Forces and potentials from energy bounds for ¹Σg⁺ and ³Σu⁺ in two electrons on four charges 3/4 (line with spacings R, 2R and R, R = 2.5 bohr)

Two electrons move in the continuum around fixed point charges: X(1), X(2), X(3) and X(4) lie on a line in that order, with spacings R, 2R and R, where R = 2.5. In atomic units Ĥ = h₁ + h₂ + 1/r₁₂, with h = −∇²/2 − (3/4)/r_X(1) − (3/4)/r_X(2) − (3/4)/r_X(3) − (3/4)/r_X(4). Energies omit the Coulomb energy among the centres, 2·(9/16)/2.5 + (9/16)/5 + 2·(9/16)/7.5 + (9/16)/10 ≈ 0.769. The point group is D∞h, of whose rotations about the z axis only multiples of 45° are used to sort the states. In each of the sectors ¹Σg⁺ (totally symmetric) and ³Σu⁺ (transforming like z), the levels are E₀ ≤ E₁ ≤ …, with each multiplet counted once. What does an enclosure of E₀ prove about the exact state?

Bounds are rounded outwards (lower ones and ρ down, upper ones up), and the factor 2λ + 2c − s is rounded up. Relative widths come from the printed numbers.

Certified lower bounds on the levels of h include −0.8648 (1σg), −0.8436 (1σu), −0.6216 (2σg) and −0.5471 (2σu). Their sums bound the levels of Ĥ, as the repulsion is positive. Bazley's projection, 1/r₁₂ ≥ (Q r₁₂ Q)⁻¹ with Q spanned by the pairs of 31 orbitals, restores part of it:

sector | some low configurations without repulsion | Bazley's E₀ ≥ | Bazley's E₁ ≥
¹Σg⁺ | (1σg)² −1.7296, (1σu)² −1.6872, 1σg 2σg −1.4864 | −1.5611 | −1.3207
³Σu⁺ | 1σg 1σu −1.7084, 1σu 2σg −1.4652, 1σg 2σu −1.4119 | −1.5603 | −1.2879

A normalized ψ of K correlated Gaussians has λ = ⟨Ĥ⟩ and r = (Ĥ − λ)ψ. Even with half its kinetic energy, h is certified to stay above −1.34. So with T the electrons' kinetic energy and any s > 0, Ĥ + c ≥ (T + s)/2 for c = 2.68 + s/2. Given ρ ≤ E₁ and μ ≥ ⟨r|(Ĥ + c)⁻¹|r⟩, the weighted Temple inequality bounds λ − E₀ by ε = μ(ρ + c)/(ρ − λ). Where Bazley's bound on E₀ is closer, ε is the distance to that. The part χ of ψ orthogonal to the exact state lies above ρ and has ⟨χ|Ĥ − E₀|χ⟩ ≤ ε, so ‖χ‖² ≤ b = ε/(ρ − λ) and ⟨χ|T|χ⟩ ≤ τ = 2ε + (2λ + 2c − s)b. By hydrogen's inequality ⟨χ|1/r|χ⟩ ≤ ‖χ‖‖∇χ‖, its 1/r₁₂ is at most √(bτ), and its Σ1/r over both electrons twice that. For an operator A ≥ 0, √⟨A⟩ obeys the triangle inequality, so the exact mean lies between the two values (√⟨ψ|A|ψ⟩ ± √⟨χ|A|χ⟩)², once the larger is divided by 1 − b. Each step is rounded outwards, with μ covering the rounding of λ, and each ± has one more unit in its last digit for the rounding of the root before it.

¹Σg⁺ has ρ = −1.321, s = 0.5 and c = 2.93. Some smaller bases give:

K | λ | μ | ε | b | τ | √(T in ψ) ± √τ | exact T
32 | −1.56003 | 0.000294 | 0.00107 | 0.00448 | 0.0122 | 0.839 ± 0.112 | [0.52, 0.91]
64 | −1.560133 | 3.33×10⁻⁵ | 0.000225 | 0.000941 | 0.00256 | 0.8392 ± 0.0507 | [0.62, 0.80]
128 | −1.5601456 | 2.50×10⁻⁶ | 0.0000169 | 7.07×10⁻⁵ | 0.000193 | 0.8392 ± 0.0140 | [0.680, 0.729]

At K = 256 (47 s), λ = −1.56014646 and μ = 2.50×10⁻⁷. Rounding up, ε = 0.00000169, b = 0.00000169/0.23914646 = 7.07×10⁻⁶, τ = 2·0.00000169 + 2.24·7.07×10⁻⁶ = 1.93×10⁻⁵ and √(bτ) = 1.17×10⁻⁵.

A | mean in ψ | its root ± √(bound in χ) | exact mean | relative width
T | 0.704289 | 0.83922 ± 0.00441 | [0.696, 0.712] | 2.3%
1/r₁₂ | 0.143329 | 0.37859 ± 0.00344 | [0.1407, 0.1460] | 3.7%
Σ1/r_X(1) | 0.750774 | 0.86647 ± 0.00485 | [0.742, 0.760] | 2.4%
Σ1/r_X(2) | 0.854403 | 0.92434 ± 0.00485 | [0.845, 0.864] | 2.2%

³Σu⁺ has ρ = −1.288, s = 0.5 and c = 2.93. Some smaller bases give:

K | λ | μ | ε | b | τ | √(T in ψ) ± √τ | exact T
32 | −1.55931 | 0.000250 | 0.00099 | 0.00365 | 0.0102 | 0.842 ± 0.102 | [0.54, 0.90]
64 | −1.559406 | 2.33×10⁻⁵ | 0.000141 | 0.000520 | 0.00146 | 0.8420 ± 0.0384 | [0.64, 0.78]
128 | −1.5594148 | 1.88×10⁻⁶ | 0.0000114 | 4.21×10⁻⁵ | 0.000118 | 0.8421 ± 0.0110 | [0.690, 0.728]

At K = 256 (52 s), λ = −1.55941544 and μ = 1.98×10⁻⁷. Rounding up, ε = 0.00000120, b = 0.00000120/0.27141544 = 4.43×10⁻⁶, τ = 2·0.00000120 + 2.25·4.43×10⁻⁶ = 1.24×10⁻⁵ and √(bτ) = 7.42×10⁻⁶.

A | mean in ψ | its root ± √(bound in χ) | exact mean | relative width
T | 0.709049 | 0.84205 ± 0.00354 | [0.703, 0.716] | 1.8%
1/r₁₂ | 0.141995 | 0.37682 ± 0.00274 | [0.1399, 0.1441] | 3.0%
Σ1/r_X(1) | 0.753442 | 0.86801 ± 0.00387 | [0.746, 0.761] | 2.0%
Σ1/r_X(2) | 0.853531 | 0.92387 ± 0.00387 | [0.846, 0.861] | 1.8%

The total energy E is E₀ ∈ [λ − ε, λ] plus the centres' own [0.7687, 0.7688]. The virial theorem gives the force on a uniform stretch, −R dE/dR = E + ⟨T⟩:

state | E | E + ⟨T⟩ | dE/dR | the frame tends to
¹Σg⁺ | [−0.7915, −0.7913] | [−0.0955, −0.0793] | [0.0317, 0.0382] | shrink
³Σu⁺ | [−0.7908, −0.7906] | [−0.0878, −0.0746] | [0.0298, 0.0352] | shrink

The exact means are ordered (with overlapping ones in braces) as follows.
T: {¹Σg⁺, ³Σu⁺}
1/r₁₂: {³Σu⁺, ¹Σg⁺}
Σ1/r_X(1): {¹Σg⁺, ³Σu⁺}
Σ1/r_X(2): {¹Σg⁺, ³Σu⁺}